Testing six moments of two qubits

X, Y, Z are Pauli matrices. Does any state have these means?
  (a) ⟨X₂⟩ = −0.8, ⟨Z₁⟩ = −0.2, ⟨X₁Z₂⟩ = 0.5, ⟨Y₁Y₂⟩ = 0, ⟨Z₁X₂⟩ = −0.3, ⟨Z₁Z₂⟩ = 0
  (b) ⟨X₂⟩ = 0, ⟨Z₁⟩ = 0, ⟨X₁Z₂⟩ = 0.8, ⟨Y₁Y₂⟩ = 1, ⟨Z₁X₂⟩ = 0.8, ⟨Z₁Z₂⟩ = 0.6
  (c) ⟨X₂⟩ = 0.6, ⟨Z₁⟩ = 0.8, ⟨X₁Z₂⟩ = −0.8, ⟨Y₁Y₂⟩ = −0.8, ⟨Z₁X₂⟩ = 1, ⟨Z₁Z₂⟩ = 0
  (d) ⟨X₂⟩ = 0.8, ⟨Z₁⟩ = 0.2, ⟨X₁Z₂⟩ = 0, ⟨Y₁Y₂⟩ = 0.5, ⟨Z₁X₂⟩ = 0, ⟨Z₁Z₂⟩ = −0.6

(a) For A = x₁ + x₂·Z₁ + x₃·Z₁X₂ + x₄·iY₂ + x₅·Y₁Y₂ with real x, every state has ⟨A†A⟩ = xᵀMx ≥ 0. Here Mᵢⱼ is the real part of ⟨Oᵢ†Oⱼ⟩, for the operators O in A:
  M₁₁ = 1; M₁₂ = ⟨Z₁⟩; M₁₃ = ⟨Z₁X₂⟩; M₁₄ = 0; M₁₅ = ⟨Y₁Y₂⟩
  M₂₂ = 1; M₂₃ = ⟨X₂⟩; M₂₄ = 0; M₂₅ = 0
  M₃₃ = 1; M₃₄ = −⟨Z₁Z₂⟩; M₃₅ = ⟨X₁Z₂⟩
  M₄₄ = 1; M₄₅ = 0
  M₅₅ = 1
With the given numbers, M = [[1, −0.2, −0.3, 0, 0], [−0.2, 1, −0.8, 0, 0], [−0.3, −0.8, 1, 0, 0.5], [0, 0, 0, 1, 0], [0, 0, 0.5, 0, 1]]. No principal 2 × 2 minor is negative. Completing squares,
  10xᵀMx = 10x₄² + (5/2)(x₃ + 2x₅)² + (2/5)(−x₁ + 5x₂ − 4x₃)² + (1/110)(−46x₁ + 11x₃)² − (106/11)x₁².

The squared forms are independent, so a negative coefficient makes xᵀMx negative for some x, and no state has these means. For example, A = 1 + 2Z₁ + 2Z₁X₂ − Y₁Y₂ demands 10 + 4⟨Z₁⟩ + 4⟨Z₁X₂⟩ − 2⟨Y₁Y₂⟩ + 8⟨X₂⟩ − 4⟨X₁Z₂⟩ ≥ 0, but 10 + 4·(−0.2) + 4·(−0.3) + 8·(−0.8) − 4·0.5 = −0.4.

(b) With the given numbers, M = [[1, 0, 0.8, 0, 1], [0, 1, 0, 0, 0], [0.8, 0, 1, −0.6, 0.8], [0, 0, −0.6, 1, 0], [1, 0, 0.8, 0, 1]]. Completing squares,
  5xᵀMx = 5x₂² + (1/5)(−3x₃ + 5x₄)² + (1/5)(5x₁ + 4x₃ + 5x₅)².

No square has a negative coefficient, which proves nothing by itself. But the means are those of 2|↑↑⟩ + |↑↓⟩ + |↓↑⟩ − 2|↓↓⟩ (with Z = 1 on ↑), of squared norm 10.

(c) With the given numbers, M = [[1, 0.8, 1, 0, −0.8], [0.8, 1, 0.6, 0, 0], [1, 0.6, 1, 0, −0.8], [0, 0, 0, 1, 0], [−0.8, 0, −0.8, 0, 1]]. Completing squares,
  5xᵀMx = 5x₄² + (1/5)(4x₁ + 5x₂ + 3x₃)² + (1/5)(−4x₁ − 4x₃ + 5x₅)² − (1/35)(7x₁ + 3x₃)² + (9/35)x₃².

No state has these means: A = 1 − Z₁ + Y₁Y₂ demands 3 − 2⟨Z₁⟩ + 2⟨Y₁Y₂⟩ ≥ 0, but 3 − 2·0.8 + 2·(−0.8) = −0.2.

(d) With the given numbers, M = [[1, 0.2, 0, 0, 0.5], [0.2, 1, 0.8, 0, 0], [0, 0.8, 1, 0.6, 0], [0, 0, 0.6, 1, 0], [0.5, 0, 0, 0, 1]]. Completing squares,
  10xᵀMx = (5/2)(x₁ + 2x₅)² + (2/5)(3x₃ + 5x₄)² + (2/5)(5x₂ + 4x₃)² + (1/30)(15x₁ + 4x₂)² − (8/15)x₂².

No state has these means: A = 1 − 4Z₁ + 5Z₁X₂ − 3iY₂ − Y₁Y₂ demands 52 − 8⟨Z₁⟩ + 10⟨Z₁X₂⟩ − 2⟨Y₁Y₂⟩ − 40⟨X₂⟩ + 30⟨Z₁Z₂⟩ − 10⟨X₁Z₂⟩ ≥ 0, but 52 − 8·0.2 − 2·0.5 − 40·0.8 + 30·(−0.6) = −0.6.